Weighted Anderson clusters for the spin-3/2 Heisenberg cross-coupled ladder

Each cell n ∈ ℤ has spins aₙ and bₙ of length 3/2 (ħ = 1), and

H = Σₙ [−aₙ·aₙ₊₁ − bₙ·bₙ₊₁ + 1.5 aₙ·bₙ + 0.5 (aₙ·bₙ₊₁ + bₙ·aₙ₊₁)].

Bound the ground-state energy per cell, e, by sharing each coupling among its copies in a finite cluster, equally and then optimally.

Gaps and percentage ranges come from the printed, rounded bounds, and the ranges are rounded outwards (lower ends down, upper ends up).

If the translates of K add up to H, then e is at least K's lowest level. All bounds are verified and rounded outwards. On the consecutive sites a₁, b₁, a₂, b₂ (written a₁…b₂), equal shares give

K = −a₁·a₂ − b₁·b₂ + (3/4) (a₁·b₁ + a₂·b₂) + (1/2) (a₁·b₂ + b₁·a₂).

For total spin 0, with a₁ + b₁ of length 0, 1, 2 or 3, the matrix is [[−45/8, 15√3/4, 0, 0], [15√3/4, −29/8, 6√15/5, 0], [0, 6√15/5, 3/8, 9√35/20], [0, 0, 9√35/20, 51/8]]. The lowest sectors of K begin at −12.0202 for total spin 0 (4 multiplets), −11.393 for 1 (9), −10.139 for 2 (11) and −8.259 for 3 (10). So e ≥ −12.021.

On a₁…a₃, equal shares give

K = −(1/2) (a₁·a₂ + a₂·a₃) − b₁·b₂ + (3/4) (a₁·b₁ + a₂·b₂) + (1/2) a₁·b₂ + (1/4) (b₁·a₂ + b₂·a₃).

The lowest sectors of K begin at −9.864 for total spin ½ (20 multiplets), −11.545 for 3/2 (34), −10.676 for 5/2 (36) and −9.371 for 7/2 (30). So e ≥ −11.545.

The lowest multiplet has ⟨a₁·a₂⟩ = 2.218 and ⟨a₂·a₃⟩ = 2.171; ⟨a₁·b₁⟩ = −3.05 and ⟨a₂·b₂⟩ = −2.91; ⟨b₁·a₂⟩ = −2.67 and ⟨b₂·a₃⟩ = −2.50. To first order, moving part of a positive coupling to a copy with a higher mean, or of a negative coupling to a copy with a lower mean, raises the level. Optimizing and rounding gives

K = −0.5 a₁·a₂ − 0.5 a₂·a₃ − b₁·b₂ + 0.25 a₁·b₁ + 1.25 a₂·b₂ + 0.5 a₁·b₂ + 0.5 b₂·a₃.

The lowest sectors of K begin at −9.899 for total spin ½, −11.4941 for 3/2, −10.806 for 5/2 and −9.770 for 7/2. So e ≥ −11.495. This cluster's −11.493 in the table below uses the shares before rounding.

Matrix-product states of bond dimension χ give e ≤ −10.704 (χ = 2), −10.969 (χ = 4), −11.040 (χ = 8), −11.056 (χ = 16), −11.061 (χ = 32) and −11.062 (χ = 48). For 5 of the 7 clusters tried, picked by their results, the table has the lower bound with equal shares, that level's total spin, and the bound with optimized shares. A gap is the distance to −11.062 as a fraction of |e| ≈ 11.062.

cluster | spins | states | equal shares | total spin | gap | optimized | gap | time
a₁…b₂ | 4 | 256 | −12.021 | 0 | 8.7% | −12.021 | 8.7% | 0.02 s
a₁…a₃ | 5 | 1024 | −11.545 | 3/2 | 4.4% | −11.493 | 3.9% | 0.07 s
a₁…b₃ | 6 | 4096 | −11.582 | 0 | 4.7% | −11.493 | 3.9% | 0.1 s
b₁…a₄ | 6 | 4096 | −11.494 | 0 | 3.9% | −11.493 | 3.9% | 0.1 s
a₁…a₄ | 7 | 16384 | −11.361 | 3/2 | 2.7% | −11.304 | 2.2% | 0.8 s

So −11.304 ≤ e ≤ −11.062. The lower bound comes from the row a₁…a₄, whose shares are listed below. On a₁…b₃ optimizing gains 0.089. With the rest kept equal, reweighting aₙ·aₙ₊₁ and bₙ·bₙ₊₁ alone recovers under 0.1% of the unrounded gain; aₙ·bₙ alone, over 99.9%; aₙ·bₙ₊₁ and bₙ·aₙ₊₁ alone, under 0.1%.

On a₁…a₄, the rounded shares below, listed from left to right, prove e ≥ −11.304. At the optimum, some state of the lowest level gives all copies of a term one mean. The means are uncertified.

term | copies' means at equal shares | new shares | common mean at the optimum | trial state
aₙ·aₙ₊₁ | 2.18, 2.19, 2.19 | 0.23, 0.07, −1.3 | 2.192 | 2.148
bₙ·bₙ₊₁ | 2.20, 2.18 | −0.1, −0.9 | 2.192 | 2.148
aₙ·bₙ | −3.09, −2.85, −2.93 | 0.1, 0.75, 0.65 | −2.932 | −2.893
aₙ·bₙ₊₁ | −2.60, −2.54 | 0.47, 0.03 | −2.523 | −2.427
bₙ·aₙ₊₁ | −2.55, −2.51, −2.55 | 0.07, 0.53, −0.1 | −2.522 | −2.428

The classical energy is −10.125, so fluctuations deepen it by 9.2 to 11.7%. Linear spin-wave theory gives −10.9952, above [−11.304, −11.062].

With coupling J on aₙ·bₙ₊₁ and bₙ·aₙ₊₁, the cluster a₁…a₃ has these rounded best shares. The upper bounds use χ ≤ 16.

J | equal-share bound | shares of aₙ·aₙ₊₁ | aₙ·bₙ | bₙ·aₙ₊₁ | e ≥ | e ≤
0.25 | −10.238 | −0.5, −0.5 | 0.5, 1 | 0, 0.25 | −10.208 | −9.860
0.75 | −12.888 | −0.5, −0.5 | 0.25, 1.25 | 0, 0.75 | −12.810 | −12.281
1 | −14.259 | −0.5, −0.5 | 0.25, 1.25 | 0, 1 | −14.153 | −13.527
1.5 | −17.062 | −0.5, −0.5 | 0, 1.5 | 0, 1.5 | −16.87501 | −16.067